Casimir inequalities for a spin-(½, 2, 1, ½) Heisenberg strip with four sites, one triangle and one pendant spin per cell

Each cell n ∈ ℤ has spins aₙ, bₙ, cₙ and dₙ of lengths ½, 2, 1 and ½ (ħ = 1), and

H = Σₙ [3 (aₙ·bₙ + aₙ·cₙ + cₙ·dₙ) − 2 (bₙ·cₙ + cₙ·aₙ₊₁)].

Bound the ground-state energy per cell, e, in exact rationals by adding angular momenta.

Bounds and percentage ranges are rounded outwards (lower ends down, upper ends up), but a fraction's decimal after ≈ is rounded to the nearest. The gap and percentages come from the printed bounds.

Averaged over n, let x = ⟨aₙ·bₙ⟩, y = ⟨aₙ·cₙ⟩, z = ⟨bₙ·cₙ⟩, u = ⟨cₙ·dₙ⟩ and v = ⟨cₙ·aₙ₊₁⟩, so that e = 3x + 3y − 2z + 3u − 2v. A block here is two groups of spins, with one coupling inside each and one between them. The pairs in a group of total length A add up to [A(A + 1) − Σs(s + 1)]/2, and groups of lengths A ≥ B have a scalar product in [−B(A + 1), AB]. A block's lowest level is a linear inequality on the means, and a linear program combines these.

Single bonds give x ≥ −3/2, y ≥ −1, z ≤ 2, u ≥ −1 and v ≤ 1/2, so e ≥ −9/2 − 3 − 4 − 3 − 1 = −31/2 = −15.5.

Blocks of three spins:
- a₁·(b₁ + c₁) ≥ −½×(3 + 1), so x + y ≥ −2 (the last optimum had −5/2).
Then e = 3(x + y) − 2z + 3u − 2v ≥ −6 − 4 − 3 − 1 = −14. An optimal point is x = −1, y = −1, z = 2, u = −1, v = 1/2. Such blocks of four, five or six gain nothing in x, y, z, u and v alone.

All two-group blocks of up to six among seven consecutive spins (ordered a₁, b₁, c₁, d₁, a₂, …), with 24 unknowns, stay at −14.

From above, take products of blocks in which two groups at full length are coupled to their least total spin. The projection theorem gives the moments, and a bond between blocks has their product. Periods of 1 and 2 cells were searched.
- Single spins, repeated every two cells: point a₁, d₁, b₂, c₂ up and b₁, c₁, a₂, d₂ down. Then x = −1, y = −1/2, z = 2, u = −1/2 and v = 1/2, so e ≤ −11.
- Pairs, repeated every two cells: couple b₁ with a₁ to total spin 3/2, pointing up, so that ⟨a₁·b₁⟩ = −3/2, ⟨bᶻ₁⟩ = 9/5 and ⟨aᶻ₁⟩ = −3/10; likewise b₂ with a₂, pointing down; point c₁, d₂ up and d₁, c₂ down. Then x = −3/2, y = −3/10, z = 9/5, u = −1/2 and v = 3/10, so e ≤ −111/10 = −11.1.
- Up to five spins, repeated every two cells: couple b₁ + c₁ (spin 3) with a₁ + d₁ (spin 1) to total spin 2, pointing up, so that, for example, ⟨a₁·b₁⟩ = −4/3, ⟨a₁·c₁⟩ = −2/3, ⟨bᶻ₁⟩ = 16/9, ⟨cᶻ₁⟩ = 8/9 and ⟨aᶻ₁⟩ = −1/3; likewise b₂ + c₂ with a₂ + d₂, pointing down. Then x = −4/3, y = −2/3, z = 2, u = −2/3 and v = 8/27, so e ≤ −340/27 ≈ −12.5926.

Numerically, weighted clusters of 9 spins certify e ≥ −13.142 (0.5 s for the best cluster tried), and a matrix-product state of bond dimension 32 certifies e ≤ −13.045 (2 s). The gap between the rational bounds −14 and −340/27 is 1.41, about 11% of |e| ≈ 13.045. By the numerical bounds, the rational lower bound's own error is 60 to 68% of that gap.

The matrix-product state has x = −1.3552, y = −0.6175, z = 1.9215, u = −0.8374 and v = 0.3862 (uncertified). Its excess over −14 is the sum of each inequality's slack times its multiplier:

inequality | slack | multiplier | product
x + y ≥ −2 | 0.0273 | 3 | 0.0819
z ≤ 2 | 0.0785 | 2 | 0.1570
u ≥ −1 | 0.1626 | 3 | 0.4878
v ≤ 1/2 | 0.1138 | 2 | 0.2276

These products, from the rounded means, add up to 0.9543.